Proving Temple's hypothesis for ¹Σ⁺, ³Σ⁺ and ³Π in Li₂⁴⁺ beside two charges −1/2 (line, R = 0.8 bohr)

Two electrons move in the continuum around fixed point charges: Li(1), Li(2), X(1) and X(2) lie on a line in that order, with spacing R, where R = 0.8. In atomic units Ĥ = h₁ + h₂ + 1/r₁₂, with h = −∇²/2 − 3/r_Li(1) − 3/r_Li(2) + (1/2)/r_X(1) + (1/2)/r_X(2). Energies omit the Coulomb energy among the centres, −(3/2)/0.8 + (1/4)/0.8 + 9/0.8 − 2·(3/2)/1.6 − (3/2)/2.4 = 7.1875. The point group is C∞v, of whose rotations about the z axis only multiples of 45° are used to sort the states. In each of the sectors ¹Σ⁺ (totally symmetric), ³Σ⁺ and ³Π (transforming like x), the levels are E₀ ≤ E₁ ≤ …, with each multiplet counted once. How much repulsion must a bound on E₁ keep for Temple's inequality to bound E₀?

Bounds are rounded outwards (lower ones and ρ down, upper ones up). Gaps and widths come from the printed numbers, and the gaps are rounded up.

For a normalized ψ of K symmetrized correlated Gaussians, λ = ⟨Ĥ⟩ is an upper bound and r = (Ĥ − λ)ψ is the residual. If λ < ρ ≤ E₁, then (Ĥ − E₀)(Ĥ − ρ) ≥ 0, which gives Temple's E₀ ≥ λ − ‖r‖²/(ρ − λ). Even with half its kinetic energy, h is certified to stay above −13.4. So with T the electrons' kinetic energy and any s > 0, Ĥ + c ≥ (T + s)/2 for c = 26.8 + s/2. Dividing the product by Ĥ + c discounts the residual's short wavelengths, and gives the weighted bound E₀ ≥ λ − μ(ρ + c)/(ρ − λ) for a certified μ ≥ 2⟨r|(T + s)⁻¹|r⟩. Both norms are rounded up far enough to cover the rounding of λ.

The states of h below −1.12 are counted by the eigenvalues above 1 of its Birman–Schwinger kernel. Expanding that in 1540 Sturmians, with a bound on the rest, shows that eigenvalue number 15 is at most 0.939, so there are only 14: 6×σ + 3×π + δ. Gaussian orbitals |i⟩ approximate those, and 3×σ + 2×π more, marked °, allow for correlation. Bounds on their residuals prove h ≥ Σ eᵢ|i⟩⟨i| − 1.12(1 − P), where P projects on all 21. These are the main ones used below, with their radius about the centre of |charge|, their mean inverse distance from each kind of centre (which shows where they sit) and their e:

orbital | √⟨r²⟩ | ⟨1/r_Li(1)⟩ | ⟨1/r_Li(2)⟩ | ⟨1/r_X(1)⟩ | ⟨1/r_X(2)⟩ | e
1σ | 0.631 | 2.46 | 2.18 | 0.84 | 0.50 | −8.438
2σ | 0.775 | 2.09 | 2.32 | 0.98 | 0.53 | −5.439
1π | 1.20 | 1.08 | 1.03 | 0.67 | 0.45 | −3.124
3σ | 1.71 | 0.94 | 0.74 | 0.55 | 0.41 | −2.553
4σ | 2.1 | 0.70 | 0.75 | 0.49 | 0.38 | −1.826
2π | 2.1 | 0.63 | 0.63 | 0.53 | 0.40 | −1.539
3π | 2.7 | 0.52 | 0.49 | 0.43 | 0.37 | −1.364
6σ | 3.4 | 0.47 | 0.39 | 0.33 | 0.30 | −1.205
7σ° | 1.4 | 1.34 | 3.01 | 0.82 | 0.48 | −0.403
8σ° | 1.6 | 1.40 | 1.74 | 0.90 | 0.53 | 0.095
9σ° | 1.5 | 3.52 | 1.17 | 0.68 | 0.44 | 0.422

Without repulsion a configuration has its bare energy, the sum of its e. A state with an electron outside P is only known to lie above −8.438 − 1.12 = −9.558, a ceiling on every bound from these orbitals. Bazley's projection restores part of the repulsion: by Cauchy–Schwarz, 1/r₁₂ is at least the operator that is (Q r₁₂ Q)⁻¹ on a set Q of configurations and 0 elsewhere, so that replacement lowers every level. A bound is set either by an eigenvalue of the matrix inside Q or by something left outside. Q starts from the lowest two configurations. Each later step adds the lowest one outside if that holds the bound down, and otherwise the one that gains most at that step. The first few give a certificate: with their bare energies D on a diagonal and a rounded matrix M ≥ Q r₁₂ Q, completing squares in D + M⁻¹ − x leaves as many negative ones as there are eigenvalues below x. That is done with the exact M⁻¹ and shown rounded, without terms under 0.0005, and rounding M and x can leave it a little below the table's row for the same configurations. The conclusions use each table's last row, and not these short certificates. Each table also shows how far below λ the two bounds on E₀ fall with that ρ, rounded up.

¹Σ⁺ has 9·10/2 (σ⊗σ) + 5·6/2 (π⊗π) + 1·2/2 (δ⊗δ) = 61 configurations. With K = 256 (35 s), λ = −15.1698785, ‖r‖² = 0.481, s = 5, c = 29.3 and μ = 4.24×10⁻⁶.

added to Q | its bare energy | ρ set by | ρ | ρ − λ | Temple gap | weighted gap
nothing |  | 1σ 2σ | −13.877 | 1.2928785 | 0.373 | 0.0000506
(1σ)² | −8.438 − 8.438 = −16.876 | 1σ 2σ | −13.877 | 1.2928785 | 0.373 | 0.0000506
1σ 2σ | −8.438 − 5.439 = −13.877 | Q's matrix | −12.379 | 2.7908785 | 0.173 | 0.0000258
1σ 4σ | −8.438 − 1.826 = −10.264 | Q's matrix | −12.358 | 2.8118785 | 0.172 | 0.0000256
1σ 7σ° | −8.438 − 0.403 = −8.841 | Q's matrix | −12.325 | 2.8448785 | 0.170 | 0.0000253
1σ 9σ° | −8.438 + 0.422 = −8.016 | Q's matrix | −12.303 | 2.8668785 | 0.168 | 0.0000252
2σ 9σ° | −5.439 + 0.422 = −5.017 | Q's matrix | −12.287 | 2.8828785 | 0.167 | 0.0000251
all 61 |  | Q's matrix | −12.137 | 3.0328785 | 0.159 | 0.0000240

Dropping the repulsion already gives ρ > λ. For the first three, with x = −12.361:

rows of M | rows of M⁻¹, to four decimals | diagonal of D + M⁻¹ − x
0.728  −0.015  0.003 | 1.3743  0.0309  0.0002 | −3.1407
−0.015  0.669  −0.149 | 0.0309  1.5219  0.1189 | 0.0059
0.003  −0.149  1.907 | 0.0002  0.1189  0.5337 | 2.6307

The quadratic form is about −3.141(v₁ − 0.010v₂)² + 2.631(v₃ + 0.045v₂)² + 0.0009v₂². Outside Q nothing is below 1σ 3σ at −10.991, so E₁ ≥ −12.361, against the table's −12.358.

³Σ⁺ has 9·8/2 (σ⊗σ) + 5·4/2 (π⊗π) = 46 configurations. With K = 256 (31 s), λ = −12.7849952, ‖r‖² = 0.594, s = 5, c = 29.3 and μ = 1.06×10⁻⁵.

added to Q | its bare energy | ρ set by | ρ | ρ − λ | Temple gap | weighted gap
nothing |  | 1σ 3σ | −10.991 | 1.7939952 | 0.332 | 0.0001082
1σ 2σ | −8.438 − 5.439 = −13.877 | 1σ 3σ | −10.991 | 1.7939952 | 0.332 | 0.0001082
1σ 3σ | −8.438 − 2.553 = −10.991 | Q's matrix | −10.373 | 2.4119952 | 0.247 | 0.0000832
1σ 6σ | −8.438 − 1.205 = −9.643 | Q's matrix | −10.358 | 2.4269952 | 0.245 | 0.0000828
1σ 9σ° | −8.438 + 0.422 = −8.016 | Q's matrix | −10.345 | 2.4399952 | 0.244 | 0.0000824
1σ 8σ° | −8.438 + 0.095 = −8.343 | Q's matrix | −10.334 | 2.4509952 | 0.243 | 0.0000821
2σ 4σ | −5.439 − 1.826 = −7.265 | Q's matrix | −10.330 | 2.4549952 | 0.242 | 0.0000820
all 46 |  | Q's matrix | −10.314 | 2.4709952 | 0.241 | 0.0000815

Dropping the repulsion already gives ρ > λ. For the first three, with x = −10.359:

rows of M | rows of M⁻¹, to four decimals | diagonal of D + M⁻¹ − x
1.028  −0.036  −0.025 | 0.9739  0.0244  0.0108 | −2.5441
−0.036  1.619  −0.409 | 0.0244  0.6390  0.0822 | 0.0070
−0.025  −0.409  3.187 | 0.0108  0.0822  0.3244 | 1.0404

The quadratic form is about −2.544(v₁ − 0.010v₂ − 0.004v₃)² + 1.040(v₃ + 0.079v₂)² + 0.0007v₂². Outside Q nothing is below 1σ 4σ at −10.264, so E₁ ≥ −10.359, against the table's −10.358.

³Π has 9·5 (σ⊗π) + 5·1 (π⊗δ) = 50 configurations. With K = 256 (47 s), λ = −10.658111, ‖r‖² = 0.385, s = 5, c = 29.3 and μ = 2.37×10⁻⁵. This ψ also reaches ³Φ, which Bazley's bound puts above −9.558.

added to Q | its bare energy | ρ set by | ρ | ρ − λ | Temple gap | weighted gap
nothing |  | 1σ 2π | −9.977 | 0.681111 | 0.566 | 0.000673
1σ 1π | −8.438 − 3.124 = −11.562 | 1σ 2π | −9.977 | 0.681111 | 0.566 | 0.000673
1σ 2π | −8.438 − 1.539 = −9.977 | 1σ 3π | −9.802 | 0.856111 | 0.450 | 0.000540
1σ 3π | −8.438 − 1.364 = −9.802 | ceiling | −9.558 | 1.100111 | 0.350 | 0.000426

Dropping the repulsion already gives ρ > λ. For the first three, with x = −9.478:

rows of M | rows of M⁻¹, to four decimals | diagonal of D + M⁻¹ − x
1.247  −0.102  −0.287 | 0.8253  0.0345  0.0892 | −1.2587
−0.102  1.982  0.176 | 0.0345  0.5091  −0.0308 | 0.0101
−0.287  0.176  2.586 | 0.0892  −0.0308  0.3987 | 0.0747

The quadratic form is about −1.259(v₁ − 0.027v₂ − 0.071v₃)² + 0.0810(v₃ − 0.350v₂)² + 0.0011v₂². Outside Q nothing is below the ceiling at −9.558, so E₁ ≥ −9.558.

Below, E₀ is enclosed by λ and the smallest gap. Separate Ritz calculations bound E₁ from above. The width of E₀'s enclosure is given relative to the ionization energy (the ion's ground energy, from a separate trial function, less this level's upper bound: −8.437 + 15.169 = 6.732 for ¹Σ⁺, −8.437 + 12.784 = 4.347 for ³Σ⁺, −8.437 + 10.658 = 2.221 for ³Π).

sector | leading configurations of E₀ → E₁ (uncertified) | E₀ | width | E₁ | E₁ − E₀
¹Σ⁺ | (1σ)² (98%) → 1σ 2σ (97%) | [−15.1699025, −15.1698785] | 0.00036% | [−12.137, −11.981] | [3.032, 3.189]
³Σ⁺ | 1σ 2σ (over 99%) → 1σ 3σ (98%) | [−12.7850767, −12.7849952] | 0.0019% | [−10.314, −10.298] | [2.470, 2.488]
³Π | 1σ 1π (98%) → not identified | [−10.658537, −10.658111] | 0.019% | [−9.558, −9.390] | [1.100, 1.269]

The second Ritz value of ψ's Gaussians, −11.977 in ¹Σ⁺, −10.281 in ³Σ⁺ and −9.350 in ³Π, is above E₁ and would be a false ρ. The lowest triplet is ³Σ⁺, as the same methods give ³Π ≥ −10.658537 and at least −9.558 in every other sector.